The transverse-field Ising model on an 8-site fragment of the face-centred cubic lattice, at Γ = 4

With Pauli matrices on 8 sites, H = C − Γ Σ Xᵢ and C = Σ J ZᵢZⱼ over 17 bonds:
J = 1 on 1–2, 1–3, 1–4, 1–5, 2–4, 2–5, 2–6, 3–5, 3–7, 4–5, 4–6, 4–7, 4–8, 5–7, 5–8, 6–8, 7–8
Bound the lowest energy E₀.

Bounds are rounded outwards (lower ones down, upper ones up), and the values g(b) are rounded down before they are summed. Errors come from the printed bounds.

C is least, −9, in 2 configurations, such as {1,5,6,7} down, which frustrates 1–5, 2–4, 4–8, 5–7. So −9 − 8×4 = −41 ≤ E₀ ≤ −32, the energy with every X = 1. Give each site half of its bonds' energy, of size at most ½Σ|J|. Xᵢ anticommutes with that, so E₀ ≥ −2×√(4² + 1.5²) − 4×√(4² + 2²) − 2×√(4² + 3²) ≥ −36.433.

No off-diagonal element is positive, so E₀ ≥ min Hψ/ψ over configurations, for any ψ > 0 (Barta). Take ψ = r^(C/2) with r = 0.8973. If flipping site i raises C by 2bᵢ, then Hψ/ψ = Σ g(bᵢ) with g(b) = −b/2 − 4×0.8973ᵇ, which is at least −5.088 at b = 6, −4.594 at 4, −4.39 at 3, −4.221 at 2, −4.09 at 1, −4 at 0, −3.958 at −1, −3.969 at −2, −4.037 at −3, −4.171 at −4, −4.664 at −6. The worst configuration at each value of C:
C | configurations | down spins of the worst | Hψ/ψ
−9 | 2 | {1,5,6,7} | 2g(3) + 6g(2) ≥ −34.106
−7 | 2 | {3,4,5,6} | 6g(2) + 2g(1) ≥ −33.506
−5 | 30 | {1,6,7} | 2g(4) + g(3) + g(1) + 3g(0) + g(−2) ≥ −33.637
−3 | 62 | {4,5} | 2g(4) + 4g(0) + 2g(−1) ≥ −33.104
−1 | 46 | {3,4} | g(6) + g(3) + 2g(0) + g(−1) + 3g(−2) ≥ −33.343
1 | 44 | {1,7} | 2g(4) + g(1) + 4g(−2) + g(−3) ≥ −33.191
3 | 38 | {2,3} | g(4) + g(3) + g(0) + g(−1) + 2g(−2) + 2g(−4) ≥ −33.222
5 | 10 | {4} | g(6) + g(−1) + 4g(−2) + g(−3) + g(−4) ≥ −33.13
7 | 8 | {1,3} | g(2) + g(1) + 3g(−2) + g(−3) + 2g(−4) ≥ −32.597
9 | 8 | {1} | g(4) + g(−1) + g(−2) + g(−3) + 4g(−4) ≥ −33.242
11 | 4 | {3} | g(3) + 2g(−2) + g(−3) + 3g(−4) + g(−6) ≥ −33.542
17 | 2 | {} | 2g(−3) + 4g(−4) + 2g(−6) ≥ −34.086
So Barta's bound is E₀ ≥ −34.106.

The eigenvector certifies −32.87271 ≤ E₀ ≤ −32.87270. It has mean X ≈ 0.98, and weight ≈ 0.023 on the 2 minima of C. Optimized Barta and Rayleigh bounds, with sizes counted after symmetry, and errors from that upper end relative to the 0.8727 that it gains below −32:
  log ψ ∝ C (1 parameter): −34.099 (141%) and −32.8629 (1.1%)
  a weight per bond (6 parameters): −33.543 (77%) and −32.8655 (0.83%)
  + ZᵢZⱼ at distance 2 (10 parameters): −32.954 (9.3%) and −32.87257 (0.015%)
  + all ZᵢZⱼ (11 parameters): −32.933 (6.9%) and −32.87265 (<0.01%)
  + any function of each bᵢ (18 parameters): −32.8811 (0.96%) and −32.87270 (<0.01%)
Minimizing ⟨H⟩ subject only to ⟨O†O⟩ ≥ 0 needs no enumeration. It gives −32.888 (1.8%; 36 moments) with O spanned by 1 and single Paulis, −32.888 (1.8%; 82 moments) with bond ZZ too and −32.87276 (<0.01%; 484 moments, 0.5 s) with all bond strings.

The two simple lower bounds at other fields, each retuned, with wC shared out among the sites and the rest bounded by C's minimum:
Γ | w | anticommutation ≥ | r | Barta ≥ | E₀ ≤
0.25 | 0.05 | −10.74 | 0.571 | −9.59 | −9.11
1 | 0.3 | −15.85 | 0.742 | −13.13 | −11.06
3 | 0.85 | −29.54 | 0.8712 | −26.63 | −25.11
10 | 1 | −81.90 | 0.9538 | −80.95 | −80.38